The Lipkin–Meshkov–Glick model with 14 fermions: bounds from sums of squares

14 fermions occupy two 14-fold levels a distance 5 apart, in the multiplet of largest quasi-spin. They have the pair-scattering term −(S₊² + S₋²)/2, an exchange term −0.5 (S_x² + S_y²) and a one-body mixing −0.8 S_x. On the 15 states of S = 7, with [S_x, S_y] = iS_z,
H = −1.5 S_x² + 0.5 S_y² − 0.8 S_x + 5 S_z.
Bound the lowest eigenvalue E.

Bounds are rounded outwards (lower ones down, upper ones up). Gaps and percentages come from the printed numbers, unless stated otherwise.

A coherent state along the unit vector n has ⟨S_x²⟩ = 45.5 n_x² + 3.5, so ⟨H⟩ = −68.25 n_x² + 22.75 n_y² − 5.6 n_x + 35 n_z − 3.5. At n = (√0.939484, 0, −0.246), E ≤ −81.657. At the unrounded minimum the curvatures of ⟨H⟩/S are 19.15 and 26.83, so harmonic fluctuations would lower its −81.6577 by (√26.83 − √19.15)²/4, to −81.8192 (uncertified). With m the projection on the unrounded best n, the states m = 6 and 5 lie 23.0 and 42.7 above m = 7, and |⟨7|H|5⟩| ≈ 2.82. Mixing m ≥ 5 gives E ≤ −81.8432, m ≥ 3 gives E ≤ −81.8474 and m ≥ −1 gives E ≤ −81.8476.

Berezin–Lieb. H is an integral over coherent-state projectors, which resolve the identity, of a function found by S_x → 8 n_x and S_x² → 8·8.5 n_x² − 4. So E is at least that function's minimum on the sphere. The function is −102 n_x² + 34 n_y² − 6.4 n_x + 40 n_z + 4. Adding 105.264 (n² − 1) and completing squares, E ≥ 4 − 105.264 − 3.2²/3.264 − 20²/105.264 ≥ −108.202.

Real squares. Adding 1.555 times the Casimir S_x² + S_y² + S_z² = 56 gives H + 87.08 = 0.055 S_x² + 2.055 S_y² + 1.555 S_z² − 0.8 S_x + 5 S_z. Completing each square, E ≥ −87.08 − 0.4²/0.055 − 2.5²/1.555 ≥ −94.009. Equality would need the sharp values S_x ≈ 7.27, S_y = 0 and S_z ≈ −1.61, against ΔS_y ΔS_z ≥ |⟨S_x⟩|/2 ≈ 3.635.

Complex squares are positive too, and bring in the commutators:
A = 0.0003 S_x − 0.02 iS_y, A†A = 0.00000009 S_x² + 0.0004 S_y² + 0.000006 S_z,
B = 1.5003 S_z − 0.8 iS_y + 2.49, B†B = 0.64 S_y² + 2.25090009 S_z² − 1.20024 S_x + 7.471494 S_z + 6.2001.
With 1.5003 times the Casimir,
H + 84.0168 = 0.0003 S_x² + 2.0003 S_y² + 1.5003 S_z² − 0.8 S_x + 5 S_z = A†A/0.0003 + B†B/1.5003 + r S_y² − 2.49²/1.5003,
where r = 2.0003 − 0.02²/0.0003 − 0.8²/1.5003 ≈ 0.24 > 0. So E ≥ −84.0168 − 2.49²/1.5003 ≥ −88.150.

Diagonalization gives E ≤ −81.847638, which is about 0.190 below the best coherent state's −81.6577. Gaps are shares of that 0.190. The ground state's unrounded moments give ⟨A†A/0.0003⟩ ≈ 3.9, ⟨B†B/1.5003⟩ ≈ 1.7 and ⟨r S_y²⟩ ≈ 0.70. The harmonic estimate is too high by 15%. The best sums of squares of polynomials of degree d in the spin give these bounds, beside the (uncertified) moments of their dual solutions. Each row has its own certificate, which isn't printed, so d = 1 can beat the rounded squares above.
d | operators | E ≥ | gap | ⟨S_x²⟩ | ⟨S_y²⟩ | ⟨S_z²⟩ | ⟨S_x⟩ | ⟨S_z⟩ | time
1 | 4 | −88.146243 | 3315% | 53.23 | 0.01 | 2.75 | 0.01 | −1.66 | 20 ms
2 | 9 | −81.850408 | 1.5% | 46.10 | 2.90 | 7.01 | 6.77 | −1.75 | 70 ms
3 | 16 | −81.847643 | 0.0026% | 46.10 | 2.91 | 7.00 | 6.77 | −1.75 | 0.2 s
exact | – | −81.847639 | – | 46.10 | 2.91 | 7.00 | 6.77 | −1.75 | –

For other spins, with the linear terms multiplied by S/7, the energy, that scale and each method's gap are below. The row S = 7 uses the figures above, and the others unrounded ones.
S | E ≤ | scale | Berezin–Lieb | real squares | d = 1 | d = 2
7/2 | −20.176 | 0.114 | 12321% | 5305% | 3922% | 6.4%
7 | −81.847 | 0.190 | 13871% | 6401% | 3315% | 1.5%
14 | −329.872 | 0.354 | 14379% | 6879% | 505% | 0.057%
28 | −1324.597 | 0.687 | 14582% | 7106% | 0.060% | ≤0.01%